Casimir bounds for Cr₄V as an edge-capped cubane

Sites 1, 2, 3, 4 are Cr³⁺ (s = 3/2); site 5 is V⁴⁺ (s = 1/2). H = Σ J Sᵢ·Sⱼ over 8 bonds (model values, cm⁻¹):
J = 16 on 1–2, 1–3, 1–4, 2–3, 2–4, 3–4
J = 10 on 1–5, 2–5
Bound E₀, the lowest of its 512 energies, by splitting H into solvable pieces.

Bounds are rounded outwards (lower ones down, upper ones up). Gaps, the slack and its shares come from the printed numbers.

If H is a sum of pieces, E₀ is at least the sum of their lowest eigenvalues. S(A) sums the spins on the sites A, so S(A)² = Σ s(s+1) + 2Σ Sᵢ·Sⱼ. Two such spins of sizes a and b, coupled to c (written a ⊗ b → c), have S(A)·S(B) = [c(c+1) − a(a+1) − b(b+1)]/2. Images are under the 4 symmetries generated by (3 4) and (1 2).

Minimizing each bond, E₀ ≥ −6×16×(3/2)×(3/2 + 1) − 2×10×(1/2)×(3/2 + 1) = −385. That would need S₁·S(2,3,4,5) = −3×3.75 − 1.25 = −12.5, below its minimum −9.

A star is a site with some of its neighbours. A linear program shares the couplings among stars:
  8 S₁·S(2,3,4,5) ≥ −8×(3/2)×(5 + 1) = −72; likewise S₂·S(1,3,4,5)
  8 S₃·S(1,2,4) ≥ −8×(3/2)×(9/2 + 1) = −66; likewise S₄·S(1,2,3)
  2 S₅·S(1,2) ≥ −2×(1/2)×(3 + 1) = −4
Pairs in several pieces get their full J: 2×8 = 16 on 1–2, 1–3, 3–4; 8 + 2 = 10 on 1–5 (and pairs equivalent by symmetry). So E₀ ≥ −2×72 − 2×66 − 4 = −280. No weights do better: ⟨Sᵢ·Sⱼ⟩ = −3.5 on 1–2; −2.25 on 1–3, 1–4, 2–3, 2–4; −1 on 1–5, 2–5; −3.75 on 3–4 obeys all such inequalities at this energy. But it makes S(1,2,3,4)² = 15 + 2×(−3.5 − 4×2.25 − 3.75) = −17.5, below its minimum 0.

Adding triangles and tetrahedra:
  8 S(1,2,3,4)² ≥ 0
  10 S₅·S(1,2) ≥ −10×(1/2)×(3 + 1) = −20
Subtract the squares' s(s+1) terms, 32×3.75 = 120. So E₀ ≥ −20 − 120 = −140. Bicliques such as S(1,2)·S(3,4,5) gain nothing.

S(A)², S(B)² and S(A)·S(B) commute, so mixed pieces are solvable too, bonded or not:
  10 S(1,2)·S(3,4,5) + 6 S(1,2)² + 4 S(3,4,5)² is least at 3 ⊗ 7/2 → 1/2: 10×(−13.5) + 6×12 + 4×15.75 = 0
  6 S(1,2)·S(3,4) + 2 S(1,2)² + 4 S(3,4)² is least at 3 ⊗ 3 → 0: 6×(−12) + 2×12 + 4×12 = 0
  −8 S₃·S₅ ≥ −8×(3/2)×(1/2) = −6; likewise S₄·S₅
Pairs in several pieces get their full J: 12 + 4 = 16 on 1–2; 10 + 6 = 16 on 1–3; 2×8 = 16 on 3–4; 8 − 8 = 0 on 3–5 (and pairs equivalent by symmetry). Subtract the squares' s(s+1) terms, 32×3.75 + 4×0.75 = 123. So E₀ ≥ −2×6 − 123 = −135.

Any state's mean energy bounds E₀ from above. A collinear state with 3, 4, 5 down frustrates 1–2, 3–4 and gives −4×36 − 2×7.5 + 2×36 = −87. In a coupled state Sᵢ acts as gᵢS(A) (projection theorem), with g = 1 at first. Joining A to B adds the energy K times the product S(A)·S(B), where K = Σ J gᵢgⱼ over the bonds between them:
  Align S(1,2) to 3: g = 1/2, inner bonds 16×2.25 = 36.
  Align S(3,4,5) to 7/2: g = 1/7 for s = 1/2 and 3/7 for s = 3/2, inner bonds 16×2.25 = 36.
  S(1,2) with S(3,4,5), 3 ⊗ 7/2 → 1/2: product (0.75 − 12 − 15.75)/2 = −13.5, K = 4×16×(3/7)×(1/2) + 2×10×(1/7)×(1/2) = 106/7, energy −1431/7.
So E₀ ≤ 2×36 − 1431/7 = −927/7, with S = 1/2.

method | certified E₀ | relative gap to −132.67
8 bonds | ≥ −385.00 | 190%
+ 31 stars | ≥ −280.00 | 111%
+ 6 triangles and tetrahedra | ≥ −140.00 | 5.5%
+ 6 bicliques | ≥ −140.00 | 5.5%
4 pieces as above | ≥ −135.00 | 1.8%
SDP, ⟨O†O⟩ ≥ 0 for O linear in the spins (5 moments, <0.1 s) | ≥ −153.55 | 16%
SDP, O quadratic (22 moments, <0.1 s) | ≥ −134.08 | 1.1%
collinear | ≤ −87.00 | 34%
coupled | ≤ −132.42 | 0.19%
diagonalization (blocks ≤ 21, <0.1 s) | −132.68 to −132.67 | 0

Uncertified ⟨Sᵢ·Sⱼ⟩, averaged over images, in the ground state (coupled state in brackets): 2.25 (2.25) on 1–2, −2.91 (−2.89) on 1–3, −0.91 (−0.96) on 1–5, 2.25 (2.25) on 3–4. The last split's slack, −132.67 + 135 = 2.33, divides among its pieces by how far their means in that state (from unrounded correlations) exceed their minima:
piece | mean | minimum | share with images
6 S(1,2)·S(3,4) + 2 S(1,2)² + 4 S(3,4)² | 2.09 | 0 | 90%
−8 S₃·S₅ | −5.906 | −6 | 8%
10 S(1,2)·S(3,4,5) + 6 S(1,2)² + 4 S(3,4,5)² | 0.047 | 0 | 2%

Diagonalization finds S = 1/2 for the ground state. It puts other total spins, led by 3/2, above −112.69, so at least 19.98 cm⁻¹ higher.